Three-index conditions on a few orbitals: FeH₆⁴⁻, (8e, 7o)

The model geometry is Oh, with these bond lengths in Å: each Fe–H 1.56. H is the Coulomb Hamiltonian of 8 electrons in the 7 natural orbitals of a ¹B₁g CASSCF/def2-SVP solution, with 14 inner orbitals (5 ag, 3 b₁u, 3 b₂u, 3 b₃u) kept full. This finite model is defined by its integrals in double precision, and its lower bounds say nothing about the continuum.

Orbitals (D2h labels; main atomic weights):
1 (b₁g): Fe 3d
2 (ag): σ(Fe–H); Fe 3d 51%, H2/H3/H5/H6 1s 48%
3 (ag): σ(Fe–H1, Fe–H4); Fe 3d 58%, H1/H4 1s 27%
4 (b₂g), 5 (b₃g): Fe 3d
6 (ag): σ*(Fe–H1, Fe–H4); Fe 3d 42%, H1/H4 1s 36%
7 (ag): σ*(Fe–H); H2/H3/H5/H6 1s 49%, Fe 3d 47%

The determinant Φ with occupations |2222000⟩ lies at −1264.1847 hartree. E is H's lowest singlet eigenvalue, in millihartree (mEh) from there, and −E will be called the correlation energy. On which orbitals must T1 and T2′ be imposed to mend the DQG lower bound?

Energy bounds are rounded outwards (lower ones down, upper ones up). The gaps and percentages that follow come from the printed numbers.

⟨H⟩ is linear in the one- and two-electron density matrices (the moments), so its minimum under conditions that every state obeys is a lower bound, here certified in interval arithmetic. The minimizing moments are called the optimum. With annihilators a, occupations n = a†a and their total N, ⟨B†B⟩ ≥ 0 for any linear combination B of monomials aa (D), a†a† (Q) or a†a (G). For aaa (T1) or a†aa (T2), the three-electron terms cancel in ⟨B†B + BB†⟩ ≥ 0. T2′ is ⟨B†B + CC†⟩ ≥ 0, where C is of type a†aa and B adds single annihilators to it. The moments are spin-invariant, and obey the sum rules ⟨X(N − 8)⟩ = ⟨XS_z⟩ = 0 for X = 1 or a†a.

Full CI (115 ¹B₁g functions) gives a state Ψ with the leading weights |2221100⟩ 0.881, |2111111⟩ 0.028, |2201120⟩ 0.024, |2021102⟩ 0.020, |1222010⟩ 0.013, |1220210⟩ 0.013 and occupations 1.958, 1.919, 1.911, 1.003, 1.003, 0.118, 0.089. By symmetry Φ has no weight in it, so the correlation energy here includes a change of configuration. Another singlet lies only about 4.5 mEh higher, so an optimum may resemble a mixture of states more than Ψ. Ψ proves E ≤ −145.04 and is numerically exact, so a lower bound's gap to that is its own slack. DQG gives E ≥ −181.1 in 0.08 s, a gap of 36.06 mEh, or 25% of the correlation energy.

Restricted to k orbitals, T1 and T2′ are matrices with one row for each operator, or k(2k² − k + 1) spin-adapted rows. The DQG optimum, with (uncertified) occupations 1.463, 1.878, 1.877, 1.228, 1.228, 0.163, 0.162, violates them by over 10⁻⁵ on 4 of the 21 pairs, 29 of the 35 triples and 35 of the 35 quadruples of orbitals. An eigenvalue is the least value of a condition's mean square over B with coefficients of norm 1. Each line below adds the conditions on one of the most violated sets to DQG, or on all sets of a size at once, as separate matrices.
orbitals | rows | lowest eigenvalue | E ≥ | DQG gap closed
{1,7} | 14 | −0.027 | −180.7 | 1.1%
{3,7} | 14 | −0.017 | −180.9 | 0.6%
{1,2,7} | 48 | −0.048 | −179.6 | 4.2%
{1,3,6} | 48 | −0.044 | −179.4 | 4.7%
{1,3,7} | 48 | −0.031 | −180.6 | 1.4%
{1,2,4,7} | 116 | −0.048 | −179.4 | 4.7%
{1,2,5,7} | 116 | −0.048 | −179.4 | 4.7%
{1,2,6,7} | 116 | −0.048 | −179.0 | 5.8%
{1,2,3,7} | 116 | −0.048 | −179.4 | 4.7%
all pairs | 294 | – | −180.2 | 2.5%
all triples | 1680 | – | −176.5 | 13%
all quadruples | 4060 | – | −173.2 | 22%

Now grow the best of those quadruples, 1 [Fe 3d], 2 [σ(Fe–H)], 6 [σ*(Fe–H1, Fe–H4)] and 7 [σ*(Fe–H)], by adding each time the orbital that exposes the lowest eigenvalue. The DQG optimum violates T1 on the set. For B = a₇↑a₂↑a₁↓ (braces are anticommutators), {B†, B} = n₁↓n₂↑n₇↑ + (1−n₁↓)(1−n₂↑)(1−n₇↑) = 1 − n₁↓ − n₂↑ − n₇↑ + n₁↓n₂↑ + n₁↓n₇↑ + n₂↑n₇↑ has the mean 0.005 in Ψ, but −0.027 in that optimum.
The DQG optimum violates T2′ on the set. For B = a†₆↓a₆↑a₁↑, {B†, B} = n₁↑n₆↑(1−n₆↓) + (1−n₁↑)(1−n₆↑)n₆↓ = n₆↓ + n₁↑n₆↑ − n₁↑n₆↓ − n₆↑n₆↓ has the mean 0.015 in Ψ, but −0.015 in that optimum. With 116 rows on {1,2,6,7} (0.1 s), E ≥ −179.0: 5.8% of the DQG gap is closed.

Adding orbital 3, 4 or 5 would expose an eigenvalue of −0.037, −0.033 or −0.033, so 3 [σ(Fe–H1, Fe–H4)] is next. The previous optimum violates T1 on the enlarged set. Take B₁ = a₃↑a₁↓a₁↑ and B₂ = a₆↓a₆↑a₃↑.
rounded mean of | Ψ | optimum
{B₁†, B₁} = n₁↑n₁↓n₃↑ + (1−n₁↑)(1−n₁↓)(1−n₃↑) = 1 − n₁↑ − n₁↓ − n₃↑ + n₁↑n₁↓ + n₁↑n₃↑ + n₁↓n₃↑ | 0.918 | 0.453
{B₂†, B₂} = n₃↑n₆↑n₆↓ + (1−n₃↑)(1−n₆↑)(1−n₆↓) | 0.004 | −0.001
{B₁†, B₂} = [n₃↑ + (1−n₃↑)]a†₁↑a†₁↓a₆↓a₆↑ = a†₁↑a†₁↓a₆↓a₆↑ | −0.027 | −0.067
The last column's −0.001 for B₂ is already impossible, and the cross term makes it worse. For B = B₁ + 5B₂, ⟨B†B + BB†⟩ = 0.453 − 25×0.001 − 10×0.067 = −0.242, against 0.748 in Ψ.
The previous optimum violates T2′ on the enlarged set. For B = a†₁↓a₆↑a₃↑, {B†, B} = (1−n₁↓)n₃↑n₆↑ + n₁↓(1−n₃↑)(1−n₆↑) = n₁↓ − n₁↓n₃↑ − n₁↓n₆↑ + n₃↑n₆↑ has the mean 0.003 in Ψ, but −0.030 in that optimum. With 230 rows on {1,2,3,6,7} (0.2 s), E ≥ −174.1: 19% of the DQG gap is closed.

Adding orbital 4 or 5 would expose an eigenvalue of −0.039 or −0.039, so 4 [Fe 3d] is next. The previous optimum violates T1 on the enlarged set. Take B₁ = a₇↑a₄↓a₃↑, B₂ = a₆↑a₄↓a₂↑ and B₃ = a₆↑a₄↓a₃↑.
rounded mean of | Ψ | optimum
{B₁†, B₁} = n₃↑n₄↓n₇↑ + (1−n₃↑)(1−n₄↓)(1−n₇↑) = 1 − n₃↑ − n₄↓ − n₇↑ + n₃↑n₄↓ + n₃↑n₇↑ + n₄↓n₇↑ | 0.036 | 0.061
{B₂†, B₂} = n₂↑n₄↓n₆↑ + (1−n₂↑)(1−n₄↓)(1−n₆↑) | 0.041 | 0.061
{B₃†, B₃} = n₃↑n₄↓n₆↑ + (1−n₃↑)(1−n₄↓)(1−n₆↑) | 0.011 | 0.008
{B₁†, B₂} = [n₄↓ + (1−n₄↓)]a†₃↑a†₇↑a₆↑a₂↑ = a†₃↑a†₇↑a₆↑a₂↑ | 0.030 | 0.037
{B₁†, B₃} = [n₃↑n₄↓ − (1−n₃↑)(1−n₄↓)]a†₇↑a₆↑ = −(1 − n₃↑ − n₄↓)a†₇↑a₆↑ | −0.003 | 0.026
{B₂†, B₃} = [n₄↓n₆↑ − (1−n₄↓)(1−n₆↑)]a†₂↑a₃↑ = −(1 − n₄↓ − n₆↑)a†₂↑a₃↑ | 0.000 | −0.008
For B = B₁ − B₂ − 2B₃, the last column gives ⟨B†B + BB†⟩ = 0.061 + 0.061 + 4×0.008 − 2×0.037 − 4×0.026 − 4×0.008 = −0.056, against 0.073 in Ψ.
The previous optimum violates T2′ on the enlarged set. Take B₁ = a†₄↓a₆↑a₂↑ and B₂ = a†₄↓a₇↑a₂↑.
rounded mean of | Ψ | optimum
{B₁†, B₁} = n₂↑(1−n₄↓)n₆↑ + (1−n₂↑)n₄↓(1−n₆↑) = n₄↓ − n₂↑n₄↓ + n₂↑n₆↑ − n₄↓n₆↑ | 0.040 | 0.058
{B₂†, B₂} = n₂↑(1−n₄↓)n₇↑ + (1−n₂↑)n₄↓(1−n₇↑) | 0.004 | 0.006
{B₁†, B₂} = [n₂↑(1−n₄↓) − (1−n₂↑)n₄↓]a†₆↑a₇↑ = (n₂↑ − n₄↓)a†₆↑a₇↑ | 0.003 | −0.026
In the last column the cross term's size exceeds the Cauchy–Schwarz limit √(0.058×0.006) = 0.019. For B = B₁ + 2B₂, ⟨B†B + BB†⟩ = 0.058 + 4×0.006 − 4×0.026 = −0.022, against 0.068 in Ψ. With 402 rows on {1,2,3,4,6,7} (0.4 s), E ≥ −170.8: 29% of the DQG gap is closed.

Orbital 5 [Fe 3d] comes last. With 644 rows on {1,2,3,4,5,6,7} (0.8 s), E ≥ −150.32: 85% of the DQG gap is closed, and 5.28 mEh (3.6% of the correlation energy) is left.

Leaving one orbital out loses part of the full gain, from DQG to T1 and T2′ on all orbitals:
orbital | occupation in Ψ | E ≥ | share of the full gain lost
1 [Fe 3d] | 1.958 | −171.4 | 68%
2 [σ(Fe–H)] | 1.919 | −167.5 | 56%
3 [σ(Fe–H1, Fe–H4)] | 1.911 | −169.5 | 62%
4 [Fe 3d] | 1.003 | −170.8 | 67%
5 [Fe 3d] | 1.003 | −170.8 | 67%
6 [σ*(Fe–H1, Fe–H4)] | 0.118 | −170.7 | 66%
7 [σ*(Fe–H)] | 0.089 | −171.0 | 67%